Replacing the long-range repulsion in a C₁₂H₁₂ non-Kekulé diradical with one square by a short-range lower bound

The molecule is C₁₂H₁₂, with the SMILES [CH2]C=C(C=CC=C)C1=CC([CH2])=C1. Its 12 carbons, numbered in that order, have one π orbital each, and the 12 bonds are 1–2–…–7, 8–9–10–11, 3–8, 8–12 and 10–12. The Hamiltonian is H = −t Σ hᵢⱼ + U Σ nᵢ↑nᵢ↓ + Σ Vᵢⱼ(nᵢ − 1)(nⱼ − 1), where hᵢⱼ = Σσ (c†ᵢσ cⱼσ + h.c.) hops along a bond. Here t = 2.4 eV and U = 8 eV. The geometry is idealized as flat, with bonds of 1.4 Å, regular rings, radial bonds from the rings and 120° angles in the chains; 1–2–3–4, 8–3–4–5, 2–3–8–9, 3–4–5–6 and 4–5–6–7 are trans. The last sum has each pair of atoms once. At r Å apart, Vᵢⱼ is the screened form U/(2√(1 + 0.6117r²)) rounded to 0.01 eV, which at the shortest distances gives 2.70 eV at 1.40 Å, 2.17 eV at 1.98 Å and 1.87 eV at 2.42 Å.

E₀ is the lowest energy of this finite Pariser–Parr–Pople model with 12 π electrons. How much of the repulsion can a short-range model keep, while staying below it as an operator?

Bounds are rounded outwards (lower ones down, upper ones up), and the uniform repulsion W is rounded down. Errors come from the printed numbers.

Up to one-body terms the repulsion is ½Σᵢⱼ Vᵢⱼnᵢnⱼ, with Vᵢᵢ = U. Some of its rows are:
atom 1: 8.00, 2.70, 1.87, 1.31, 1.16, 0.89, 0.78, 1.66, 1.17, 1.18, 0.93, 1.67
atom 2: 2.70, 8.00, 2.70, 1.87, 1.66, 1.16, 0.98, 1.87, 1.28, 1.15, 0.89, 1.53
atom 3: 1.87, 2.70, 8.00, 2.70, 1.87, 1.31, 1.02, 2.70, 1.77, 1.42, 1.03, 1.77
atom 4: 1.31, 1.87, 2.70, 8.00, 2.70, 1.87, 1.31, 1.87, 1.53, 1.15, 0.89, 1.28
atom 5: 1.16, 1.66, 1.87, 2.70, 8.00, 2.70, 1.87, 1.31, 1.09, 0.89, 0.72, 0.99
atom 6: 0.89, 1.16, 1.31, 1.87, 2.70, 8.00, 2.70, 1.02, 0.92, 0.76, 0.63, 0.81

Put xᵢ = nᵢ − 1, so that Σxᵢ = 0; all eigenvalues below are on such neutral vectors. If V − W is positive semidefinite on them, dropping ½x·(V − W)x can only lower the energy. This is Onsager's argument, and it leaves the repulsion W and a one-body potential. The simpler model's ground state, tried in the full H, also gives an upper bound. A uniform on-site W can be as large as V's least eigenvalue, 4.600 eV, whose charge pattern is (0.06, −0.25, 0.51, −0.27, 0.13, −0.04, −0.005, −0.53, 0.32, −0.32, 0.08, 0.30). With W = 4.6 eV, the dropped term's mean in H's numerical ground state is spread over V's eigenvectors as follows.

eigenvalue v | ⟨x²⟩ along it | ½(v − 4.6)⟨x²⟩
4.600 | 0.5210 | 0.000
4.765 | 0.4906 | 0.040
4.927 | 0.4921 | 0.080
5.161 | 0.4499 | 0.126
5.229 | 0.4534 | 0.143
5.684 | 0.2803 | 0.152
5.836 | 0.2991 | 0.185
6.649 | 0.1900 | 0.195
7.433 | 0.1552 | 0.220
9.138 | 0.0821 | 0.186
11.706 | 0.0409 | 0.145

A small semidefinite program then chooses, for each of three ranges, a W that is positive semidefinite on neutral vectors and makes that mean nearly least, and V − W ⪰ 0 is checked exactly after rounding. The longest-ranged W is not shown. The table has each entry where some W isn't 0.

atom or pair | V | W on-site | W up to one bond
1 | 8.00 | 5.52 | 6.15
2 | 8.00 | 4.51 | 5.77
3 | 8.00 | 4.40 | 5.32
4 | 8.00 | 4.82 | 5.46
5 | 8.00 | 4.83 | 5.13
6 | 8.00 | 4.48 | 5.49
7 | 8.00 | 5.79 | 6.38
8 | 8.00 | 4.41 | 5.17
9 | 8.00 | 5.07 | 5.54
10 | 8.00 | 4.02 | 5.48
11 | 8.00 | 6.02 | 6.25
12 | 8.00 | 5.05 | 5.52
1–2 | 2.70 | 0 | 0.84
2–3 | 2.70 | 0 | 0.41
3–4 | 2.70 | 0 | 0.39
3–8 | 2.70 | 0 | 0.35
4–5 | 2.70 | 0 | 0.32
5–6 | 2.70 | 0 | 0.21
6–7 | 2.70 | 0 | 0.77
8–9 | 2.70 | 0 | 0.32
8–12 | 2.70 | 0 | 0.43
9–10 | 2.70 | 0 | 0.38
10–11 | 2.70 | 0 | 0.78
10–12 | 2.70 | 0 | 0.38

Each interacting model's energy is certified by Barta's inequality in Lieb's cone of spin-reflection-positive states, in about 5.8 s. The best determinant found, with Sᶻ = 1, gives −19.662 eV, which is 1.891 eV above the last row's upper bound. Errors are measured from that bound, as shares of this correlation energy.

W | largest eigenvalue of V − W | dropped term's mean in H's state | Σ⟨nᵢ↑nᵢ↓⟩ in the simpler model | E₀ ≥ | E₀ ≤ | lower bound's error
none (Hartree) | 11.71 | 9.418 | degenerate | −34.025 | – | 660%
uniform on-site | 7.11 | 1.472 | 1.91 | −23.156 | −21.403 | 85%
on-site | 6.84 | 1.071 | 1.85 | −22.713 | −21.452 | 61%
up to one bond | 5.29 | 0.533 | 1.80 | −22.114 | −21.522 | 30%
up to two bonds | 2.99 | 0.285 | 1.76 | −21.847 | −21.544 | 16%
all of V | 0.00 | 0.000 | 1.73 | −21.554 | −21.553 | –

Cutting V off in the fluctuations x, while keeping the one-body potential, isn't safe. Taking U alone or U and the bonds' Vᵢⱼ as W leaves least eigenvalues of −3.40 and −3.66 eV in V − W, and gives energies of about −17.688 and −21.302 eV, both above E₀.